# Aronszajn's intermediate Hamiltonians, which keep a few squares of a positive perturbation: one C–C σ bond and one C–H σ bond of cyclobutanone with its C4–H9 bond stretched to 2.45 Å

Cyclobutanone (C₄H₆O, SMILES O=C1CCC1, with its heavy atoms numbered from the left), with its C4–H9 bond stretched from 1.09 to 2.45 Å. Bond lengths in Å: C3–C4 1.54. We keep 4 electrons in 4 localized RHF/6-31G* orbitals, and freeze the other 34. Filled in the mean field: 1 = σ(C3–C4), 2 = σ(C4–H9). Empty: 3 = σ*(C4–H9), 4 = σ*(C3–C4). The exchange integrals (pq|pq) listed below are rounded up, to keep the repulsion positive.

H = Σ h_pq E_pq + ½ Σ (pq|rs) (E_pq E_rs − δ_qr E_ps), where E_pq = a†_p↑ a_q↑ + a†_p↓ a_q↓. It is defined by these rounded integrals, in units of 5 millihartree, with h_pq = h_qp and (pq|rs) = (qp|rs) = (rs|pq). Any others are zero.
h11 = −402, h22 = −263, h33 = −260, h44 = −220, h12 = −4, h13 = −3, h14 = 21, h23 = −41, h24 = 8, h34 = 11
(11|11) = 139, (11|22) = 58, (11|33) = 76, (11|44) = 125, (22|22) = 83, (22|33) = 83, (22|44) = 57, (33|33) = 95, (33|44) = 75, (44|44) = 122
(12|12) = 3, (13|13) = 5, (14|14) = 31, (23|23) = 33, (24|24) = 3, (34|34) = 5
(11|12) = −2, (11|13) = −2, (11|14) = −2, (11|23) = 25, (11|24) = −6, (11|34) = 2, (22|12) = 3, (22|13) = 3, (22|14) = −10, (22|23) = −7, (22|24) = 1, (22|34) = −2, (33|12) = 3, (33|13) = 2, (33|14) = −17, (33|23) = 7, (44|12) = −2, (44|13) = −2, (44|14) = 1, (44|23) = 25, (44|24) = −5, (44|34) = 2
(12|13) = 3, (12|14) = −3, (12|23) = 1, (12|24) = −1, (12|34) = −3, (13|14) = −1, (13|24) = −2, (13|34) = −4, (14|23) = −9, (14|24) = −2, (14|34) = −1, (23|24) = −3, (23|34) = 2, (24|34) = 2

Proved bounds are rounded outwards, and the gaps between them come from the printed numbers. Means, estimates and other approximate numbers below are rounded one at a time, so a list of them can miss its exact total in the last digit, and one that shows as zero may just be small.

Let E be the lowest energy of 4 electrons in a singlet. The plan is to write H = B + V, where B's spectrum is known and V is positive, and then to keep just enough of V. We use the whole space to decide what to keep. But the proof needs V's action on only a few states, so it also works when there are infinitely many, provided that B has only finitely many levels, and no continuum, below E. Write n1 = E_11, T12 = E_12 + E_21 and so on.

## A trial state

H is small enough to diagonalize numerically, so we use the ground state and its energy to choose a short trial state, allowing up to nine configurations and 30 determinants in all. For an upper bound, mix these configurations, where |20↑↓⟩ means a†_1↑ a†_1↓ a†_3↑ a†_4↓ acting on the vacuum, and so on:
φ1 = |2200⟩
φ2 = |2020⟩
φ3 = |0202⟩
φ4 = |20↑↓⟩ − |20↓↑⟩
φ5 = |2↑↓0⟩ − |2↓↑0⟩
φ6 = |↑↑↓↓⟩ − 2|↑↓↑↓⟩ + |↑↓↓↑⟩ + |↓↑↑↓⟩ − 2|↓↑↓↑⟩ + |↓↓↑↑⟩
φ7 = |0022⟩
φ8 = |↑02↓⟩ − |↓02↑⟩
φ9 = |0220⟩
The determinant |2200⟩ has the energy −2·402 − 2·263 + 139 + 83 + 4·58 − 2·3 = −882. By the Slater–Condon rules, the lower triangle of ⟨φi|H + 882|φj⟩ is
φ1: 0
φ2: 33, 86
φ3: 31, 0, 343
φ4: −6, 32, 0, 366
φ5: −2, 26, 0, 2, 140
φ6: −54, −36, −36, 18, −42, 2868
φ7: 0, 31, 33, 2, 0, −54, 429
φ8: 0, −22, 0, 6, −32, 84, −16, 566
φ9: 5, 3, 5, 0, −6, 18, 3, −2, 280
Take ψ = 200 φ1 − 72 φ2 − 18 φ3 + 9 φ4 + 13 φ5 + 3 φ6 + 7 φ7 − 2 φ8 − 2 φ9. Then ⟨ψ|H + 882|ψ⟩ = −732269 and ⟨ψ|ψ⟩ = 46177, so E ≤ −882 − 732269/46177 ≤ −897.85.

## Choosing the solvable part

Taking V to be the whole repulsion would leave a lowest energy of about −1418, which is far too low. So put only the repulsion of the density's fluctuation into V. That is ½ Σ (pq|rs) δE_pq δE_rs, with each δE measured from its mean in φ1, and an exact Cholesky factorization shows that it is a sum of squares. What it leaves of H is
−676 − 97 n1 − 42 n2 − 11 n3 + 63.5 n4 − 1.5 T12 − T13 − 7.5 T23 + 0.5 T24 + 12 T34
Squaring a_p ± a_q and its adjoint bounds each ±T_pq by n_p + n_q, by 4 − n_p − n_q, and so by 2. Use the first if φ1 has fewer than two electrons in p and q, the second if it has more, and otherwise 2. Putting those squares into V too leaves
B = −700 − 95.5 n1 − 40.5 n2 − 23 n3 + 51.5 n4

From here on, measure energies from −882, so that the upper bound from ψ is −15.85. With the occupations written in a row, the lowest of B's 20 singlet levels are
−90 for 2200, −72.5 for 2110, −55 for 2020, −17.5 for 1210, 0 for 1120, 2 for 2101, 19.5 for 2011
Each square that we keep will have rank one, so adding it to B can lift only one level past a given energy. So a tight bound needs a square for each level of B below E. If no level lies between E and the energy of ψ, that is four squares.

## Keeping one square

Since V = H − B is positive, the Cauchy–Schwarz inequality gives V ≥ V|ψ⟩⟨ψ|V/⟨ψ|V|ψ⟩. More generally, for several states u,
V ≥ Σ V|u_j⟩ (S⁻¹)_jk ⟨u_k|V, with S_jk = ⟨u_j|V|u_k⟩,
because the difference is (1 − R)† V (1 − R), for R = Σ |u_j⟩ (S⁻¹)_jk ⟨u_k|V. Call B plus the right-hand side H′. It acts on each u just as H does, so it is best to start with a good trial state.
For the normalized ψ, V has a mean of about 66.9, and Vψ has a length of about 73.4, with 88% of its weight on 2200, 5.8% on 0202 and 3.1% on 2020, leaving out any smaller parts.

The lowest levels of H′ are now about −72.61, −57.16 and −17.95. In its lowest state, the part of V that has been left out has a mean of about 141.77.

## The second square

Let w be the lowest state of H′, normalized, and V′ the part of V that is left out. Adding a state χ to the u raises the energy of w by ⟨χ|V′|w⟩²/⟨χ|V′|χ⟩, but the lowest level can't rise past the present second one. For each new square, we evaluate that formula for every configuration of up to six determinants that the u don't already span. The leading candidates are those in the top three, either by that formula or by their weight in w. Here are the leading candidates out of 20 configurations, with computed values.

|2200⟩: weight 0.009 in w, raises its energy by 3.99, new lowest level −72.20
|2↑↓0⟩ − |2↓↑0⟩: weight 0.991 in w, raises its energy by 141.42, new lowest level −57.60
|2020⟩: weight 0.000 in w, raises its energy by 1.12, new lowest level −72.51
|0↑↓2⟩ − |0↓↑2⟩: weight 0.000 in w, raises its energy by 5.02, new lowest level −69.64

Take χ1 = |2↑↓0⟩ − |2↓↑0⟩. For the normalized χ1, V has a mean of about 142.5, and Vχ1 has a length of about 149.4, with 91% of its weight on 2110, 4.3% on 0112 and 1.5% on 2020, leaving out any smaller parts.

The lowest levels of H′ are now about −57.60, −17.96 and −15.96. In its lowest state, the part of V that has been left out has a mean of about 150.15.

## The third square

|2200⟩: weight 0.117 in w, raises its energy by 134.85, new lowest level −17.99
|2020⟩: weight 0.866 in w, raises its energy by 149.99, new lowest level −17.96
|0202⟩: weight 0.000 in w, raises its energy by 0.31, new lowest level −57.40
|0022⟩: weight 0.000 in w, raises its energy by 4.90, new lowest level −54.70

Take χ2 = |2020⟩. For the normalized χ2, V has a mean of about 141.0, and Vχ2 has a length of about 152.8, with 85% of its weight on 2020, 4.7% on 2200, 4.1% on 0022 and 2.2% on 2011, leaving out any smaller parts.

The lowest levels of H′ are now about −17.96, −15.96 and −0.04. In its lowest state, the part of V that has been left out has a mean of about 92.39.

## The fourth square

|2200⟩: weight 0.197 in w, raises its energy by 0.24, new lowest level −17.89
|↑2↓0⟩ − |↓2↑0⟩: weight 0.766 in w, raises its energy by 92.00, new lowest level −16.45
|↑↓20⟩ − |↓↑20⟩: weight 0.001 in w, raises its energy by 1.90, new lowest level −17.77
|02↑↓⟩ − |02↓↑⟩: weight 0.000 in w, raises its energy by 2.06, new lowest level −17.09
|0202⟩: weight 0.001 in w, raises its energy by 0.03, new lowest level −17.94

Take χ3 = |↑2↓0⟩ − |↓2↑0⟩. For the normalized χ3, V has a mean of about 121.5, and Vχ3 has a length of about 126.0, with 93% of its weight on 1210, 3.0% on 1120 and 2.3% on 0211, leaving out any smaller parts.

The lowest levels of H′ are now about −16.45, −0.62 and 1.26. In its lowest state, the part of V that has been left out has a mean of about 2.10.
The lowest level is now within about 12% of the upper bound, which is our rule for stopping.

## Proving the bound

Completing squares in two different orders shows that the number of levels of H′ below L is the number of levels of B below L, less the number of negative eigenvalues of the Weinstein–Aronszajn matrix
W_jk = S_jk + ⟨u_j|V (B − L)⁻¹ V|u_k⟩.
Take L = −16.46, which has four levels of B below it. With the states as written, and not normalized, the lower triangle of W is about
ψ: −35010
χ1: 607, −422
χ2: 298, −126, −374
χ3: −30803, −1.72, 239, −28076
Gaussian elimination in exact arithmetic, on the unrounded matrix, gives pivots of about −35010, −412, −335 and −224, of which four are negative. So H′ has no level below L, and E ≥ −882 − 16.46 = −898.46.

## Result

So −898.46 ≤ E ≤ −897.85 is proved for this Hamiltonian. The window is 0.61 wide (about 3.1 millihartree), against the 15.85 by which the upper bound lies below the mean-field determinant. Diagonalizing in floating point gives E ≈ −898.05, which isn't part of the proof.

# The same method for 5 electrons in 4 orbitals of CH₂=N···H···H with H1 1.06 Å from N and 1.48 Å from H6

The reacting complex CH₂=N···H···H, with H1 1.06 Å from N and 1.48 Å from H6, in a straight line. We keep 5 electrons in 4 localized ROHF/cc-pVDZ orbitals of the doublet, and freeze the other 12. Filled in the mean field: 1 = sp(N), 2 = σ(H1–N). Half filled: 3 = s(H6). Empty: 4 = σ*(H1–N). The exchange integrals (pq|pq) listed below are rounded up, to keep the repulsion positive.

H = Σ h_pq E_pq + ½ Σ (pq|rs) (E_pq E_rs − δ_qr E_ps), where E_pq = a†_p↑ a_q↑ + a†_p↓ a_q↓. It is defined by these rounded integrals, in units of 5 millihartree, with h_pq = h_qp and (pq|rs) = (qp|rs) = (rs|pq). Any others are zero.
h11 = −496, h22 = −556, h33 = −299, h44 = −359, h12 = −41, h13 = −2, h14 = 19, h23 = 26, h24 = 43, h34 = −42
(11|11) = 149, (11|22) = 102, (11|33) = 42, (11|44) = 99, (22|22) = 147, (22|33) = 60, (22|44) = 134, (33|33) = 122, (33|44) = 67, (44|44) = 133
(12|12) = 7, (13|13) = 2, (14|14) = 7, (23|23) = 5, (24|24) = 34, (34|34) = 8
(11|12) = 6, (11|13) = 6, (11|14) = −2, (11|23) = −12, (11|24) = −26, (11|34) = 13, (22|12) = 6, (22|14) = −9, (22|23) = −13, (22|24) = −5, (22|34) = 13, (33|13) = −5, (33|14) = −2, (33|23) = 10, (33|24) = 8, (33|34) = −15, (44|12) = 4, (44|14) = −7, (44|23) = −9, (44|34) = 11
(12|13) = −1, (12|14) = −5, (12|23) = −1, (12|24) = −3, (12|34) = 1, (13|14) = 2, (13|23) = −1, (13|24) = −2, (13|34) = 1, (14|24) = −1, (14|34) = −1, (23|24) = 7, (23|34) = −4, (24|34) = −4

Let E be the lowest energy of 5 electrons in a doublet.

## A trial state

H is small enough to diagonalize numerically, so we use the ground state and its energy to choose a short trial state, allowing up to nine configurations and 30 determinants in all. For an upper bound, mix these configurations, where |22↑0⟩ means a†_1↑ a†_1↓ a†_2↑ a†_2↓ a†_3↑ acting on the vacuum, and so on:
φ1 = |22↑0⟩
φ2 = |20↑2⟩
φ3 = |202↑⟩
φ4 = |2↑↑↓⟩ − 2|2↑↓↑⟩ + |2↓↑↑⟩
φ5 = |02↑2⟩
φ6 = |↑↓↑2⟩ − |↓↑↑2⟩
φ7 = |2↑02⟩
φ8 = |↑↑2↓⟩ − 2|↑↓2↑⟩ + |↓↑2↑⟩
φ9 = |↑2↑↓⟩ − 2|↑2↓↑⟩ + |↓2↑↑⟩
The determinant |22↑0⟩ has the energy −2·496 − 2·556 − 299 + 149 + 147 + 4·102 + 2·42 + 2·60 − 2·7 − 2 − 5 = −1516. By the Slater–Condon rules, the lower triangle of ⟨φi|H + 1516|φj⟩ is
φ1: 0
φ2: 34, 379
φ3: −7, 22, 319
φ4: 12, −12, −24, 975
φ5: 7, 7, 0, 0, 376
φ6: 2, −51, −2, −3, −51, 677
φ7: 4, −11, 4, 18, 1, −7, 345
φ8: 6, 9, 90, −6, 3, −81, 0, 1803
φ9: −3, 0, −3, 141, 3, 12, −9, −57, 894
Take ψ = 200 φ1 − 18 φ2 + 6 φ3 − 3 φ4 − 4 φ5 − 2 φ6 − 3 φ7 − φ8 + φ9. Then ⟨ψ|H + 1516|ψ⟩ = −151217 and ⟨ψ|ψ⟩ = 40459, so E ≤ −1516 − 151217/40459 ≤ −1519.73.

## Choosing the solvable part

Taking V to be the whole repulsion would leave a lowest energy of about −2499, which is far too low. So put only the repulsion of the density's fluctuation into V. That is ½ Σ (pq|rs) δE_pq δE_rs, with each δE measured from its mean in φ1, and an exact Cholesky factorization shows that it is a sum of squares. What it leaves of H is
−1265 − 34.5 n1 − 94.5 n2 − 41.5 n3 + 83 n4 − 22 T12 + 5.5 T13 + 0.5 T14 − 10 T23 − 4 T24 − 7.5 T34
Squaring a_p ± a_q and its adjoint bounds each ±T_pq by n_p + n_q, by 4 − n_p − n_q, and so by 2. Use the first if φ1 has fewer than two electrons in p and q, the second if it has more, and otherwise 2. Putting those squares into V too leaves
B = −1424 − 7 n1 − 62.5 n2 − 33.5 n3 + 75.5 n4

From here on, measure energies from −1516, so that the upper bound from ψ is −3.73. With the occupations written in a row, the lowest of B's 20 doublet levels are
−107 for 1220, −80.5 for 2210, −51.5 for 2120, −24.5 for 0221, 2 for 1211 (two states), 28.5 for 2201, 31 for 1121 (two states)
Each square that we keep will have rank one, so adding it to B can lift only one level past a given energy. So a tight bound needs a square for each level of B below E. If no level lies between E and the energy of ψ, that is four squares.

## Keeping one square

For the normalized ψ, V has a mean of about 74.0, and Vψ has a length of about 78.8, with 94% of its weight on 2210 and 5.6% on 2012, leaving out any smaller parts.

The lowest levels of H′ are now about −107.00, −51.51 and −24.73. In its lowest state, the part of V that has been left out has a mean of about 195.00.

## The second square

Here are the leading candidates out of 20 configurations, with computed values.

|22↑0⟩: weight 0.000 in w, raises its energy by 0.40, new lowest level −106.76
|20↑2⟩: weight 0.000 in w, raises its energy by 0.00, new lowest level −107.00
|↑220⟩: weight 1.000 in w, raises its energy by 195.00, new lowest level −53.24
2|↑2↑↓⟩ − |↑2↓↑⟩ − |↓2↑↑⟩: weight 0.000 in w, raises its energy by 6.07, new lowest level −104.58
2|↑↑2↓⟩ − |↑↓2↑⟩ − |↓↑2↑⟩: weight 0.000 in w, raises its energy by 5.71, new lowest level −105.13

Take χ1 = |↑220⟩. For the normalized χ1, V has a mean of about 195.0, and Vχ1 has a length of about 209.4, with 87% of its weight on 1220, 5.5% on 1121, 3.1% on 1211 and 2.6% on 1022, leaving out any smaller parts.

The lowest levels of H′ are now about −53.24, −24.74 and −7.91. In its lowest state, the part of V that has been left out has a mean of about 156.00.

## The third square

|2↑20⟩: weight 0.949 in w, raises its energy by 155.36, new lowest level −24.80
|2↑↓↑⟩ − |2↓↑↑⟩: weight 0.000 in w, raises its energy by 4.98, new lowest level −51.04
2|2↑↑↓⟩ − |2↑↓↑⟩ − |2↓↑↑⟩: weight 0.000 in w, raises its energy by 4.03, new lowest level −51.60
2|↑2↑↓⟩ − |↑2↓↑⟩ − |↓2↑↑⟩: weight 0.001 in w, raises its energy by 0.03, new lowest level −53.24
2|↑↑2↓⟩ − |↑↓2↑⟩ − |↓↑2↑⟩: weight 0.001 in w, raises its energy by 0.00, new lowest level −53.24

Take χ2 = |2↑20⟩. For the normalized χ2, V has a mean of about 168.5, and Vχ2 has a length of about 175.6, with 92% of its weight on 2120, 3.8% on 2111 and 2.5% on 1220, leaving out any smaller parts.

The lowest levels of H′ are now about −24.80, −9.98 and −3.53. In its lowest state, the part of V that has been left out has a mean of about 323.73.

## The fourth square

|22↑0⟩: weight 0.015 in w, raises its energy by 0.31, new lowest level −24.65
2|↑2↑↓⟩ − |↑2↓↑⟩ − |↓2↑↑⟩: weight 0.000 in w, raises its energy by 0.00, new lowest level −24.80
|↑↓2↑⟩ − |↓↑2↑⟩: weight 0.000 in w, raises its energy by 6.63, new lowest level −23.72
|022↑⟩: weight 0.981 in w, raises its energy by 323.62, new lowest level −10.04
|0↑22⟩: weight 0.000 in w, raises its energy by 8.56, new lowest level −22.59

Take χ3 = |022↑⟩. For the normalized χ3, V has a mean of about 330.5, and Vχ3 has a length of about 339.5, with 95% of its weight on 0221, 2.9% on 0122 and 1.5% on 1121, leaving out any smaller parts.

The lowest levels of H′ are now about −10.04, −3.85 and 2.04. In its lowest state, the part of V that has been left out has a mean of about 119.88.

## The fifth square

|↑2↓↑⟩ − |↓2↑↑⟩: weight 0.195 in w, raises its energy by 25.97, new lowest level −7.84
2|↑2↑↓⟩ − |↑2↓↑⟩ − |↓2↑↑⟩: weight 0.432 in w, raises its energy by 63.61, new lowest level −4.58
2|↑↑2↓⟩ − |↑↓2↑⟩ − |↓↑2↑⟩: weight 0.066 in w, raises its energy by 20.61, new lowest level −7.50

Take χ4 = 2|↑2↑↓⟩ − |↑2↓↑⟩ − |↓2↑↑⟩. For the normalized χ4, V has a mean of about 154.5, and Vχ4 has a length of about 163.4, with 89% of its weight on 1211, 4.2% on 1112, 3.5% on 1220 and 2.1% on 2111, leaving out any smaller parts.

The lowest levels of H′ are now about −4.58, −3.23 and 12.16. In its lowest state, the part of V that has been left out has a mean of about 71.11.

## The sixth square

|22↑0⟩: weight 0.425 in w, raises its energy by 0.81, new lowest level −4.29
|↑2↓↑⟩ − |↓2↑↑⟩: weight 0.381 in w, raises its energy by 52.58, new lowest level −3.85
|↑↓2↑⟩ − |↓↑2↑⟩: weight 0.023 in w, raises its energy by 7.00, new lowest level −4.10
2|↑↑2↓⟩ − |↑↓2↑⟩ − |↓↑2↑⟩: weight 0.045 in w, raises its energy by 12.84, new lowest level −4.00

Take χ5 = |↑2↓↑⟩ − |↓2↑↑⟩. For the normalized χ5, V has a mean of about 143.5, and Vχ5 has a length of about 149.5, with 92% of its weight on 1211, 2.7% on 1112, 2.3% on 2111 and 1.9% on 1220, leaving out any smaller parts.

The lowest levels of H′ are now about −3.85, 6.83 and 28.24. In its lowest state, the part of V that has been left out has a mean of about 0.46.
The lowest level is now within about 12% of the upper bound, which is our rule for stopping.

## Proving the bound

Take L = −3.86, which has four levels of B below it. With the states as written, and not normalized, the lower triangle of W is about
ψ: −14505
χ1: −58.57, 118.8
χ2: −524.6, −111.7, −411.0
χ3: 8049, 27.77, −86.78, −4864
χ4: 4945, −1956, −74.04, −36.57, 25434
χ5: 2676, 703.7, 32.81, −93.66, −140.8, 7334
Gaussian elimination in exact arithmetic, on the unrounded matrix, gives pivots of about −14505, 119, −493, −101, 180158 and −376, of which four are negative. So H′ has no level below L, and E ≥ −1516 − 3.86 = −1519.86.

## Result

So −1519.86 ≤ E ≤ −1519.73 is proved for this Hamiltonian. The window is 0.13 wide (about 0.65 millihartree), against the 3.73 by which the upper bound lies below the mean-field determinant. Diagonalizing in floating point gives E ≈ −1519.80, which isn't part of the proof.

# The same method for 5 electrons in 4 orbitals of CH₂=N···H···H with H1 1.72 Å from N and 0.82 Å from H6

The reacting complex CH₂=N···H···H, with H1 1.72 Å from N and 0.82 Å from H6, in a straight line. We keep 5 electrons in 4 localized ROHF/cc-pVDZ orbitals of the doublet, and freeze the other 12. Filled in the mean field: 1 = sp(N), 2 = σ(H1–H6). Half filled: 3 = p(N). Empty: 4 = σ*(H1–H6). The exchange integrals (pq|pq) listed below are rounded up, to keep the repulsion positive.

H = Σ h_pq E_pq + ½ Σ (pq|rs) (E_pq E_rs − δ_qr E_ps), where E_pq = a†_p↑ a_q↑ + a†_p↓ a_q↓. It is defined by these rounded integrals, in millihartree, with h_pq = h_qp and (pq|rs) = (qp|rs) = (rs|pq). Any others are zero.
h11 = −2539, h22 = −1967, h33 = −2084, h44 = −1347, h12 = −87, h13 = −72, h14 = 84, h23 = −100, h24 = −168, h34 = 63
(11|11) = 765, (11|22) = 269, (11|33) = 600, (11|44) = 309, (22|22) = 626, (22|33) = 263, (22|44) = 604, (33|33) = 617, (33|44) = 297, (44|44) = 629
(12|12) = 6, (13|13) = 88, (14|14) = 18, (23|23) = 20, (24|24) = 154, (34|34) = 26
(11|12) = 15, (11|13) = −2, (11|14) = −73, (11|23) = 54, (11|24) = 50, (11|34) = −67, (22|12) = −7, (22|13) = 41, (22|14) = 27, (22|23) = −47, (22|24) = 16, (22|34) = 44, (33|12) = 12, (33|13) = −1, (33|14) = −48, (33|23) = 53, (33|24) = 40, (33|34) = −72, (44|12) = −1, (44|13) = 47, (44|14) = 23, (44|23) = −35, (44|24) = 31, (44|34) = 40
(12|13) = 13, (12|14) = −3, (12|23) = 7, (12|24) = 18, (12|34) = −4, (13|14) = −8, (13|23) = 1, (13|24) = 12, (13|34) = −1, (14|23) = −10, (14|24) = −5, (14|34) = 16, (23|24) = 26, (23|34) = −17, (24|34) = −18

Let E be the lowest energy of 5 electrons in a doublet.

## A trial state

H is small enough to diagonalize numerically, so we use the ground state and its energy to choose a short trial state, allowing up to nine configurations and 30 determinants in all. For an upper bound, mix these configurations, where |22↑0⟩ means a†_1↑ a†_1↓ a†_2↑ a†_2↓ a†_3↑ acting on the vacuum, and so on:
φ1 = |22↑0⟩
φ2 = |20↑2⟩
φ3 = |202↑⟩
φ4 = |2↑↑↓⟩ − 2|2↑↓↑⟩ + |2↓↑↑⟩
φ5 = 2|↑↑2↓⟩ − |↑↓2↑⟩ − |↓↑2↑⟩
φ6 = |2↑02⟩
φ7 = |↑↓↑2⟩ − |↓↑↑2⟩
φ8 = |02↑2⟩
The determinant |22↑0⟩ has the energy −2·2539 − 2·1967 − 2084 + 765 + 626 + 4·269 + 2·600 + 2·263 − 2·6 − 88 − 20 = −7023. By the Slater–Condon rules, the lower triangle of ⟨φi|H + 7023|φj⟩ is
φ1: 0
φ2: 154, 1441
φ3: −26, 95, 1204
φ4: 51, −51, −93, 3534
φ5: −66, −36, 15, −105, 6402
φ6: 18, −57, 17, 63, −3, 1464
φ7: 10, −115, −2, 3, −102, −31, 3348
φ8: 18, 6, 0, 0, −30, −13, −159, 2748
Take ψ = 200 φ1 − 22 φ2 + 6 φ3 − 3 φ4 + 2 φ5 − 3 φ6 − φ7 − φ8. Then ⟨ψ|H + 7023|ψ⟩ = −782376 and ⟨ψ|ψ⟩ = 40610, so E ≤ −7023 − 782376/40610 ≤ −7042.2.

## Choosing the solvable part

Taking V to be the whole repulsion would leave a lowest energy of about −11338, which is far too low. So put only the repulsion of the density's fluctuation into V. That is ½ Σ (pq|rs) δE_pq δE_rs, with each δE measured from its mean in φ1, and an exact Cholesky factorization shows that it is a sum of squares. What it leaves of H is
−5892.5 − 309.5 n1 − 317 n2 − 116.5 n3 + 362.5 n4 − 61 T12 − 5 T13 − 39.5 T14 − 33.5 T23 − 9.5 T24 − 48 T34
Squaring a_p ± a_q and its adjoint bounds each ±T_pq by n_p + n_q, by 4 − n_p − n_q, and so by 2. Use the first if φ1 has fewer than two electrons in p and q, the second if it has more, and otherwise 2. Putting those squares into V too leaves
B = −6388.5 − 243.5 n1 − 222.5 n2 − 126 n3 + 314.5 n4

From here on, measure energies from −7023, so that the upper bound from ψ is −19.2. With the occupations written in a row, the lowest of B's 20 doublet levels are
−423.5 for 2210, −327 for 2120, −306 for 1220, 17 for 2201, 113.5 for 2111 (two states), 134.5 for 1211 (two states)
Each square that we keep will have rank one, so adding it to B can lift only one level past a given energy. So a tight bound needs a square for each level of B below E. If no level lies between E and the energy of ψ, that is three squares.

## Keeping one square

For the normalized ψ, V has a mean of about 389, and Vψ has a length of about 408, with 97% of its weight on 2210 and 3.0% on 2012, leaving out any smaller parts.

The lowest levels of H′ are now about −327.0, −306.0 and −20.3. In its lowest state, the part of V that has been left out has a mean of about 780.9.

## The second square

Here are the leading candidates out of 20 configurations, with computed values.

|22↑0⟩: weight 0.000 in w, raises its energy by 3.0, new lowest level −325.4
|2↑20⟩: weight 1.000 in w, raises its energy by 780.9, new lowest level −306.1
|2↑↓↑⟩ − |2↓↑↑⟩: weight 0.000 in w, raises its energy by 19.1, new lowest level −319.0
2|2↑↑↓⟩ − |2↑↓↑⟩ − |2↓↑↑⟩: weight 0.000 in w, raises its energy by 18.4, new lowest level −320.1
|20↑2⟩: weight 0.000 in w, raises its energy by 0.3, new lowest level −326.8

Take χ1 = |2↑20⟩. For the normalized χ1, V has a mean of about 781, and Vχ1 has a length of about 805, with 94% of its weight on 2120 and 3.5% on 2111, leaving out any smaller parts.

The lowest levels of H′ are now about −306.1, −20.4 and 16.7. In its lowest state, the part of V that has been left out has a mean of about 579.8.

## The third square

|22↑0⟩: weight 0.000 in w, raises its energy by 0.1, new lowest level −306.0
2|2↑↑↓⟩ − |2↑↓↑⟩ − |2↓↑↑⟩: weight 0.000 in w, raises its energy by 1.1, new lowest level −305.7
|↑220⟩: weight 0.995 in w, raises its energy by 579.8, new lowest level −20.4
|↑022⟩: weight 0.000 in w, raises its energy by 24.8, new lowest level −293.2

Take χ2 = |↑220⟩. For the normalized χ2, V has a mean of about 587, and Vχ2 has a length of about 612, with 92% of its weight on 1220 and 6.3% on 1022, leaving out any smaller parts.

The lowest levels of H′ are now about −20.4, 16.7 and 73.5. In its lowest state, the part of V that has been left out has a mean of about 5.2.
The lowest level is now within about 12% of the upper bound, which is our rule for stopping.

## Proving the bound

Take L = −20.5, which has three levels of B below it. With the states as written, and not normalized, the lower triangle of W is about
ψ: −10226
χ1: −2390, −999
χ2: 256, −215, −589
Gaussian elimination in exact arithmetic, on the unrounded matrix, gives pivots of about −10226, −440 and −410, of which three are negative. So H′ has no level below L, and E ≥ −7023 − 20.5 = −7043.5.

## Result

So −7043.5 ≤ E ≤ −7042.2 is proved for this Hamiltonian. The window is 1.3 millihartree wide, against the 19.2 by which the upper bound lies below the mean-field determinant. Diagonalizing in floating point gives E ≈ −7042.6, which isn't part of the proof.